CH₃ torsion in thioacetyl bromide: the A–E splitting

The CH₃ group of thioacetyl bromide (SMILES CC(=S)Br) turns about its C–C bond. In cm⁻¹, on 2π-periodic functions,

H = −5.29 d²/dφ² + V, V = 601(1 − cos 3φ)/2 − 8(1 − cos 6φ)/2.

V was fitted to MP2/def2-TZVPP energies along a relaxed scan, and F = 5.29 comes from the reduced moment of inertia; the rounded numbers define H.

H mixes the waves exp(imφ) only within a class of m modulo 3. Let E_A and E_E be the lowest levels for m ≡ 0 and m ≡ 1, and bound δ = E_E − E_A. All claims are about this model, not about experiment.

Bounds, including derived ones, are rounded outwards (lower ones down, upper ones up). Widths, ratios and the difference of two Ritz values come from the printed numbers.

With c = cos 3φ, V = 292.5 − 300.5c + 8c² ≥ 0. The positive function exp(bc) has local energy Hψ/ψ = V + 47.61(bc − b²(1 − c²)). At b = 1.6 that is 170.6184 − 224.324c + 129.8816c², least at c = 0.864, so by Barta's inequality both levels are at least 73.75.

In plane waves the diagonal is 5.29m² + 296.5, and m is coupled to m ± 3 by −150.25 and to m ± 6 by 2. For E_E keep the 5 waves m = −5, −2, 1, 4, 7, whose diagonal entries are 428.75, 317.66, 301.79, 381.14, 555.71. The lowest eigenvector of this block is about (0.247, 0.578, 0.661, 0.390, 0.121), and gives E_E ≤ 82.88.

Since V ≥ 0 and E_E ≤ 82.9, on the omitted waves H − E_E is at least the diagonal matrix 5.29m² − 82.9, which is 255.66 at m = −8, 446.1 at m = 10, 557.19 at m = −11 and 811.11 at m = 13, and larger beyond. Eliminating them (a Schur complement) therefore takes at most Σₘ H_am H_mb/(5.29m² − 82.9) from the block, as a matrix in a and b. The corners lose 150.25²/255.66 + 2²/557.19 = 88.308 at m = −5 and 150.25²/446.1 + 2²/811.11 = 50.610 at m = 7; the off-diagonal entries beside them lose −1.18 and −0.674, and the diagonal loses 0.0156 at m = −2 and 0.00897 at m = 4. With 75.39 subtracted from its diagonal, the lowered block has the positive pivots 265.1, 158.4, 86.00, 49.75, 0.48. So E_E ≥ 75.39.

Keeping more waves of least |m| in each class gives:

waves | E_A | E_E | δ | width/final δ | time
1 | ≤ 296.5 | ≤ 301.8 | no bound | – | 2 ms
3 | [−50, 108] | [−753, 111] | [−861, 161] | 990000 | 8 ms
5 | [77.48, 81.97] | [75.39, 82.88] | [−7, 6] | 13000 | 20 ms
7 | [79.62, 79.74] | [79.58, 79.81] | [−0.16, 0.19] | 340 | 30 ms
9 | [79.6582, 79.6598] | [79.6588, 79.6624] | [−0.0010, 0.0042] | 5.0 | 40 ms
11 | [79.6585994, 79.6586081] | [79.659628, 79.659655] | [0.001019, 0.001056] | 0.036 | 60 ms
13 | [79.658600784, 79.658600809] | [79.659632527, 79.659632622] | [0.00103171, 0.00103184] | 0.00013 | 90 ms
15 | [79.658600787, 79.658600788] | [79.659632539, 79.659632540] | [0.001031751, 0.001031753] | 1.9×10⁻⁶ | 100 ms

With 1 wave the omitted floor, 47.61 at |m| = 3, is not above the rounded upper bound 296.5, so E_A has no Schur bound. Barta's bound misses E_A by 5.9, or 5700 times δ, and the Schur bound overtakes it with 5 waves. The two levels' brackets separate with 11 waves. The difference of two Ritz values is no bound: with 9 waves it is 0.0026. For thioacetyl bromide the splitting is 30.931 to 30.932 MHz, 0.000195 of the free rotor's value 5.29 cm⁻¹.

Changing one thing at a time:

change | waves | E_A | δ | lower end/0.001031751
CD₃ (F = 2.68) | 19 | [57.264, 57.265] | [2.951×10⁻⁶, 2.952×10⁻⁶] | 0.00286
CT₃ (F = 1.81) | 21 | [47.260, 47.261] | [3.690×10⁻⁸, 3.692×10⁻⁸] | 3.58×10⁻⁵
cos 6φ term dropped | 15 | [81.483, 81.484] | [0.000961046, 0.000961048] | 0.931
coefficient 601 lowered to 510 | 13 | [72.859, 72.860] | [0.002784, 0.002785] | 2.70
coefficient 601 raised to 690 | 15 | [85.811, 85.812] | [0.0004154, 0.0004156] | 0.403

Without the term in cos 6φ H is Mathieu's operator with q = 601/47.61 ≈ 12.6234. The deep-well formula 285.66·√(2/π)·q^(3/4)·exp(−4√q) gives 0.001027, which is 1.07 times the certified 0.000961046.

Gaps and ratios use the printed bounds unless stated. Intermediate decimals and uncertified values are each rounded from full precision. The final splitting is the row with 15 waves.